The curvature of the energy in N for hard-core bosons on a graph of five sites and five bonds

The bonds ⟨ij⟩ are 1–2, 2–3, 2–4, 2–5, 4–5. N bosons, at most one to a site, have H = Σ [V nᵢnⱼ − t(bᵢ†bⱼ + bⱼ†bᵢ)]. With E(N) the lowest eigenvalue, is G = E(N + 1) + E(N − 1) − 2E(N) positive?
  (a) N = 3; t = 3; V = 1
  (b) N = 3; t = 2 on 2–4, 2–5 and 1 elsewhere; V = 3 on 2–4, 2–5 and 2 elsewhere

Bounds are rounded outwards (lower ones down, upper ones up). Percentages come from the rounded numbers as printed.

(a) Take N = 2. No off-diagonal element is positive, so by Perron–Frobenius some ground state is nonnegative and has every symmetry. Up to the site permutations (1 3) and (4 5), the amplitudes (with their weights) are ψ₁ on 11000 (2), ψ₂ on 10100 (1), ψ₃ on 10010 (4), ψ₄ on 01010 (2), ψ₅ on 00011 (1). The weight w counts the configurations that share an amplitude. H is symmetric for the squared norm Σ wψ², and ⟨H⟩ = Σ wψ(Hψ)/Σ wψ². On the amplitudes, H acts as
  (Hψ)₁ = ψ₁ − 3ψ₂ − 6ψ₃
  (Hψ)₂ = −6ψ₁
  (Hψ)₃ = −3ψ₁ − 3ψ₃ − 3ψ₄
  (Hψ)₄ = −6ψ₃ − 2ψ₄ − 3ψ₅
  (Hψ)₅ = −6ψ₄ + ψ₅
For any positive ψ, the lowest level is a weighted average of the entry-by-entry ratios Hψ/ψ, as the overlap of ψ with that nonnegative ground state shows. So the least ratio is a lower bound (Barta), while ⟨H⟩ is an upper bound. ψ = (20, 14, 26, 31, 19) gives Hψ = (−178, −120, −231, −275, −167), with ratios of about −8.9, −8.57, −8.88, −8.87, −8.79. The least gives E(2) ≥ −89/10 = −8.9, and ⟨H⟩ = (−7120 − 1680 − 24024 − 17050 − 3173)/(800 + 196 + 2704 + 1922 + 361) ≤ −8.8662.

Take N = 3. The amplitudes (with their weights) are ψ₁ on 11100 (1), ψ₂ on 11010 (4), ψ₃ on 10110 (2), ψ₄ on 10011 (2), ψ₅ on 01011 (1). Now
  (Hψ)₁ = 2ψ₁ − 6ψ₃
  (Hψ)₂ = −ψ₂ − 3ψ₃ − 3ψ₄
  (Hψ)₃ = −3ψ₁ − 6ψ₂ − 3ψ₃
  (Hψ)₄ = −6ψ₂ + ψ₄ − 3ψ₅
  (Hψ)₅ = −6ψ₄ + 3ψ₅
ψ = (22, 22, 37, 17, 9) gives Hψ = (−178, −184, −309, −142, −75), with ratios of about −8.09, −8.36, −8.35, −8.35, −8.33. The least gives E(3) ≥ −92/11 ≥ −8.3637, and ⟨H⟩ = (−3916 − 16192 − 22866 − 4828 − 675)/(484 + 1936 + 2738 + 578 + 81) ≤ −8.3336.

Take N = 4. The amplitudes (with their weights) are ψ₁ on 11110 (2), ψ₂ on 11011 (2), ψ₃ on 10111 (1). Now
  (Hψ)₁ = −3ψ₃
  (Hψ)₂ = 4ψ₂ − 3ψ₃
  (Hψ)₃ = −6ψ₁ − 6ψ₂ + ψ₃
ψ = (20, 11, 32) gives Hψ = (−96, −52, −154), with ratios of about −4.8, −4.73, −4.81. The least gives E(4) ≥ −77/16 = −4.8125, and ⟨H⟩ = (−3840 − 1144 − 4928)/(800 + 242 + 1024) = −4956/1033 ≤ −4.7976.

Hence G ≥ −4.8125 − 8.9 − 2·(−8.3336) = 2.9547 and G ≤ −4.7976 − 8.8662 − 2·(−8.3637) = 3.0636, a range of 3.6% of the uncertified numerical value 3.004. So G > 0, and at any chemical potential μ strictly between 0.5664 and 3.5211, E − μN is lower at N = 3 than at 2 or 4.

(b) Take N = 2. Up to the site permutations (1 3) and (4 5), the amplitudes (with their weights) are ψ₁ on 11000 (2), ψ₂ on 10100 (1), ψ₃ on 10010 (4), ψ₄ on 01010 (2), ψ₅ on 00011 (1). Now
  (Hψ)₁ = 2ψ₁ − ψ₂ − 4ψ₃
  (Hψ)₂ = −2ψ₁
  (Hψ)₃ = −2ψ₁ − ψ₃ − ψ₄
  (Hψ)₄ = −2ψ₃ + 2ψ₄ − 2ψ₅
  (Hψ)₅ = −4ψ₄ + 2ψ₅
ψ = (31, 19, 36, 20, 16) gives Hψ = (−101, −62, −118, −64, −48), with ratios of about −3.26, −3.26, −3.28, −3.2, −3. The least gives E(2) ≥ −59/18 ≥ −3.2778, and ⟨H⟩ = (−6262 − 1178 − 16992 − 2560 − 768)/(1922 + 361 + 5184 + 800 + 256) ≤ −3.2570.

Take N = 3. The amplitudes (with their weights) are ψ₁ on 11100 (1), ψ₂ on 11010 (4), ψ₃ on 10110 (2), ψ₄ on 10011 (2), ψ₅ on 01011 (1). Now
  (Hψ)₁ = 4ψ₁ − 4ψ₃
  (Hψ)₂ = 4ψ₂ − ψ₃ − 2ψ₄
  (Hψ)₃ = −2ψ₁ − 2ψ₂ − ψ₃
  (Hψ)₄ = −4ψ₂ + 2ψ₄ − ψ₅
  (Hψ)₅ = −2ψ₄ + 8ψ₅
ψ = (14, 5, 23, 5, 1) gives Hψ = (−36, −13, −61, −11, −2), with ratios of about −2.57, −2.6, −2.65, −2.2, −2. The least gives E(3) ≥ −61/23 ≥ −2.6522, and ⟨H⟩ = (−504 − 260 − 2806 − 110 − 2)/(196 + 100 + 1058 + 50 + 1) = −3682/1405 ≤ −2.6206.

Take N = 4. The amplitudes (with their weights) are ψ₁ on 11110 (2), ψ₂ on 11011 (2), ψ₃ on 10111 (1). Now
  (Hψ)₁ = 6ψ₁ − 2ψ₃
  (Hψ)₂ = 10ψ₂ − ψ₃
  (Hψ)₃ = −4ψ₁ − 2ψ₂ + 2ψ₃
ψ = (10, 3, 28) gives Hψ = (4, 2, 10), with ratios of about 0.4, 0.67, 0.36. The least gives E(4) ≥ 5/14 ≥ 0.3571, and ⟨H⟩ = (80 + 12 + 280)/(200 + 18 + 784) = 62/167 ≤ 0.3713.

Hence G ≥ 0.3571 − 3.2778 − 2·(−2.6206) = 2.3205 and G ≤ 0.3713 − 3.257 − 2·(−2.6522) = 2.4187, a range of 4.2% of the numerical value 2.359. So G > 0, and at any chemical potential μ strictly between 0.6572 and 2.9777, E − μN is lower at N = 3 than at 2 or 4.